Building the Kantorovich potential of five electrons on 10 sites of a triangular lattice

A finite lattice model has five electrons, at most one per site. Along two unit vectors at 60°, the sites are A (2,0), B (3,0), C (4,0), D (0,1), E (1,1), F (2,1), G (3,1), H (0,2), J (1,2), K (2,2):

     A B C
  D E F G
   H J K

The softened Coulomb pair energy 120/√(r² + 1) is rounded to w = 85, 60, 54, 42, 38, 33, 32 at squared distances r² = 1, 3, 4, 7, 9, 12, 13. The mean occupations are ρ = A 0.4, B 0.4, C 0.5, D 0.4, E 0.5, F 0.5, G 0.7, H 0.5, J 0.7, K 0.4. A plan is a mixture of configurations (lists of occupied sites) with these means, and V is the least mean repulsion of any plan. No quantum state with these occupations has less.

The pair energies are
   B  C  D  E  F  G  H  J  K
A 85 54 60 85 85 60 54 60 54
B    85 42 60 85 85 42 54 60
C       32 42 60 85 33 42 54
D          85 54 38 85 60 42
E             85 54 85 85 60
F                85 60 85 85
G                   42 60 85
H                      85 54
J                         85

Given any potential u on the sites, call a configuration's repulsion minus its sum of u its net energy. If c is the lowest of the 252 net energies, averaging gives V ≥ c + Σ u_i ρ_i. Start from the Fermi–Amaldi potential, 4/5 of Σ_{j≠i} w_ij ρ_j, rounded: u = A 242, B 246, C 197, D 203, E 255, F 276, G 226, H 218, J 235, K 246. The lowest is BCEHK, with c = 575 − 246 − 197 − 255 − 218 − 246 = −587, so V ≥ −587 + 1170.5 = 583.5.

If every lowest configuration has at most k electrons in a set S, but ρ(S) > k, raising u on S by δ gains δ(ρ(S) − k), until a fuller configuration ties. Each step scans many sets for an S with a large gain. It lists the configurations that are lowest, then one that ties with them soonest and its present net energy.
1. S = ABEFGJ has ρ = 3.2 but gets 2 from BCEHK. ABDJK has 3 there, at 602 − 242 − 246 − 203 − 235 − 246 = −570, so δ = 17. Now u = (259, 263, 197, 203, 272, 293, 243, 218, 252, 246), c = −621, V ≥ 603.9.
2. S = CEFGJ has ρ = 2.9 but gets at most 2 from ABDJK, BCEHK. ACDFJ has 3 there, at 592 − 259 − 197 − 203 − 293 − 252 = −612, so δ = 9. Now u = (259, 263, 206, 203, 281, 302, 252, 218, 261, 246), c = −639, V ≥ 612.
3. S = CGHJ has ρ = 2.4 but gets at most 2 from ACDFJ, BCEHK, CDEFK. ACEGJ has 3 there, at 627 − 259 − 206 − 281 − 252 − 261 = −632, so δ = 7. Now u = (259, 263, 213, 203, 281, 302, 259, 225, 268, 246), c = −653, V ≥ 614.8.
4. S = FGJK has ρ = 2.3 but gets at most 2 from ACDFJ, ACEGJ, BCEHK. BDFGJ has 3 there, at 648 − 263 − 203 − 302 − 259 − 268 = −647, so δ = 6. Now u = (259, 263, 213, 203, 281, 308, 265, 225, 274, 252), c = −665, V ≥ 616.6.
5. S = GHJK has ρ = 2.3 but gets at most 2 from ACDFJ, ACEGJ, BDFGJ. ACGHJ has 3 there, at 575 − 259 − 213 − 265 − 225 − 274 = −661, so δ = 4. Now u = (259, 263, 213, 203, 281, 308, 269, 229, 278, 256), c = −673, V ≥ 617.8.
6. S = DEHJK has ρ = 2.5 but gets 2 from ACEGJ, ACGHJ, BDFGJ. BDEGJ has 3 there, at 623 − 263 − 203 − 281 − 269 − 278 = −671, so δ = 2. Now u = (259, 263, 213, 205, 283, 308, 269, 231, 280, 258), c = −677, V ≥ 618.8.
7. S = JK has ρ = 1.1 but gets 1 from ACEGJ, ACGHJ, BDEGJ, BDFGJ, BEGHK. ACDJK has 2 there, at 543 − 259 − 213 − 205 − 280 − 258 = −672, so δ = 5. Now u = (259, 263, 213, 205, 283, 308, 269, 231, 285, 263), c = −682, V ≥ 619.3.
8. S = EFHJ has ρ = 2.2 but gets at most 2 from ACDJK, ACEGJ, ACEJK, ACGHJ, BDEGJ, BDFGJ, BEGHK. CEFHK has 3 there, at 618 − 213 − 283 − 308 − 231 − 263 = −680, so δ = 2. Now u = (259, 263, 213, 205, 285, 310, 269, 233, 287, 263), c = −686, V ≥ 619.7.
9. S = ADEFGHJK has ρ = 4.1 but gets 4 from ACEGJ, ACEJK, ACGHJ, BDEGJ, BDFGJ, BEGHK, CEFHK. ADFGJ has 5 there, at 647 − 259 − 205 − 310 − 269 − 287 = −683, so δ = 3. Now u = (262, 263, 213, 208, 288, 313, 272, 236, 290, 266), c = −698, V ≥ 620.

The lowest configurations can now be mixed into ρ, and such a plan attains the bound:
probability | configuration | repulsion | sum of u
0.2 | ACGHJ | 54 + 60 + 54 + 60 + 85 + 33 + 42 + 42 + 60 + 85 = 575 | 1273
0.2 | BDFGJ | 42 + 85 + 85 + 54 + 54 + 38 + 60 + 85 + 85 + 60 = 648 | 1346
0.2 | CEFHK | 42 + 60 + 33 + 54 + 85 + 85 + 60 + 60 + 85 + 54 = 618 | 1316
0.1 | ACEJK | 54 + 85 + 60 + 54 + 42 + 42 + 54 + 85 + 60 + 85 = 621 | 1319
0.1 | ADFGJ | 60 + 85 + 60 + 60 + 54 + 38 + 60 + 85 + 85 + 60 = 647 | 1345
0.1 | BDEGJ | 42 + 60 + 85 + 54 + 85 + 38 + 60 + 54 + 85 + 60 = 623 | 1321
0.1 | BEGHK | 60 + 85 + 42 + 60 + 54 + 85 + 60 + 42 + 85 + 54 = 627 | 1325
Hence V = 0.2·575 + 0.2·648 + 0.2·618 + 0.1·621 + 0.1·647 + 0.1·623 + 0.1·627 = 620, which is 111.94 below the mean field, Σ_{i<j} w_ij ρ_i ρ_j = 731.94. Relative to that 111.94, the gap was 33% initially, 7.1% after step 2, 2.0% after step 5, 0.63% after step 7 and 0.27% after step 8.

A state with this density exceeds V by its mean net energy above c. The next configurations are ACFHK (1 above), AFGHJ (1 above), BEGHJ (1 above), ABGHJ (2 above), ACDJK (2 above) and ACFHJ (2 above). So any state with this density, quantum or classical, whose repulsion is at most 620.1 has at least 90% of its probability on the eight lowest ones.